Free energy of a spin-1/2 Heisenberg cluster on a 2×5 square grid

Quantum spins a, b, c, d, e, f, g, h, i, j of size 1/2 have H = ΣJ S·S′ = a·b + d·e + f·g + i·j − (a·f + b·c + b·g + c·d + c·h + d·i + e·j + g·h + h·i). With ħ and Boltzmann's constant 1, bound F = −T ln Z at T = 1.

Bounds are rounded outwards (lower ones down, upper ones up), and the gaps between them come from the printed numbers.

There are 2¹⁰ = 1024 states. With X = S(S + 1) = 3/4, the means mₙ of Hⁿ over them are m₁ = 0, m₂ = ΣJ²XX′/3 = (4×(3/4)² + 9×(3/4)²)/3 = 39/16 and, with no triangles, m₃ = −ΣJ³XX′/6 = −(4×(3/4)² − 9×(3/4)²)/6 = 15/32. Exact integer traces give the next ones as 4245/256, 2415/256, 717579/4096, 1529157/8192.

Adding angular momenta, a·b ≥ −3/4, −a·f ≥ −1/4, −c·(b + d + h) ≥ −3/4, −g·(b + h) ≥ −1/2, d·e ≥ −3/4, −i·(d + h) ≥ −1/2, −e·j ≥ −1/4, f·g ≥ −3/4 and i·j ≥ −3/4, so H ≥ −21/4. Likewise a·b ≤ 1/4, −a·f ≤ 3/4, −c·(b + d + h) ≤ 5/4, −g·(b + h) ≤ 1, d·e ≤ 1/4, −i·(d + h) ≤ 1, −e·j ≤ 3/4, f·g ≤ 1/4 and i·j ≤ 1/4, so H ≤ 23/4.

Z/1024 is the mean over the spectrum of φ(x) = exp(−x), whose derivatives alternate in sign. A Gauss, Radau or Lobatto rule replaces the spectrum by a few weighted nodes with the same first K moments. It fixes none, one or both of those two ends as nodes, and the others are the roots of an orthogonal polynomial. By Hermite's remainder it overestimates Z if it has a node at −21/4, and otherwise underestimates it.
K = 2: Radau gives (13/160) φ(−21/4) + (147/160) φ(13/28) ≈ 15.48 + 0.58, so F ≥ −9.708.
   Radau gives (529/568) φ(−39/92) + (39/568) φ(23/4) ≈ 1.423 + 0.0002, so F ≤ −7.284.
K = 3: Lobatto gives 0.044669 φ(−21/4) + 0.9189 φ(1/37) + 0.03647 φ(23/4) ≈ 8.512 + 0.894 + 0.0001, so F ≥ −9.173.
   Gauss, from the roots of 208x² − 40x − 507, gives 0.53074 φ((5 − 2√1654)/52) + 0.46926 φ((5 + 2√1654)/52) ≈ 2.304 + 0.089, so F ≤ −7.804.
K = 4: Radau, from the roots of 7248x² − 7696x − 14741, gives 0.012979 φ(−21/4) + 0.6433 φ(−0.9908) + 0.3437 φ(2.053) ≈ 2.473 + 1.733 + 0.044, so F ≥ −8.379.
   Radau, from the roots of 24560x² + 15984x − 51087, gives 0.40595 φ(−1.8039) + 0.5838 φ(1.153) + 0.01029 φ(23/4) ≈ 2.4655 + 0.1843 + 3×10⁻⁵, so F ≤ −7.905.
K = 5: Lobatto, from the roots of 722576x² − 144744x − 1486401, gives 0.007555 φ(−21/4) + 0.52582 φ(−1.3376) + 0.4606 φ(1.538) + 0.006022 φ(23/4) ≈ 1.440 + 2.003 + 0.099 + 2×10⁻⁵, so F ≥ −8.197.
   Gauss, from the roots of x³ − 0.48360x² − 6.7099x + 0.71001, gives 0.207976 φ(−2.41570) + 0.63616 φ(0.10519) + 0.1559 φ(2.794) ≈ 2.3288 + 0.5726 + 0.0095, so F ≤ −7.999.
K = 6: Radau, from the roots of x³ − 1.695x² − 5.424x + 3.173, gives 0.0030604 φ(−21/4) + 0.31491 φ(−1.941) + 0.57797 φ(0.5255) + 0.10406 φ(3.111) ≈ 0.583 + 2.194 + 0.342 + 0.005, so F ≥ −8.071.
   Radau, from the roots of x³ + 0.74231x² − 5.9121x − 1.8400, gives 0.144574 φ(−2.6874) + 0.604701 φ(−0.30436) + 0.248275 φ(2.2495) + 0.00245026 φ(23/4) ≈ 2.124 + 0.820 + 0.026 + 8×10⁻⁶, so F ≤ −8.020.

Twenty traces took 0.6 s. Gaps are relative to −T ln 1024 − F, which is 1.10 at the last row's midpoint, and some odd K are skipped.
K | F ≥ | F ≤ | gap
6 | −8.071 | −8.020 | 4.6%
7 | −8.049 | −8.032 | 1.5%
8 | −8.0385 | −8.0348 | 0.34%
9 | −8.03680 | −8.03584 | 0.087%
10 | −8.03621 | −8.03601 | 0.018%
12 | −8.0360910 | −8.0360843 | 0.00061%
14 | −8.03608689 | −8.03608671 | 1.6×10⁻⁵%
For the lower bound at K = 6, the floor −4.24 from a certified diagonalization gives −8.053.

The susceptibility has χT = tr M²e^(−H/T)/Z, with M = ΣSᶻ. The same rules bound that trace, on the spectrum weighted by M², and it is divided by the opposite bound on Z. The mean of M² over all states is ΣX/3 = 5/2, that of M²H is (2/9)ΣJXX′ = −5/8, and higher powers of H give 165/32, −293/128, 14333/512, −23005/2048. With K = 12:
T | F ≥ | F ≤ | χT ≥ | χT ≤
4 | −28.025 | −28.024 | 2.624 | 2.625
2 | −14.448 | −14.447 | 2.677 | 2.678
1 | −8.037 | −8.036 | 2.565 | 2.566
1/2 | −5.393 | −5.388 | 1.87 | 1.90
1/4 | −4.76 | −4.54 | 0.43 | 2.34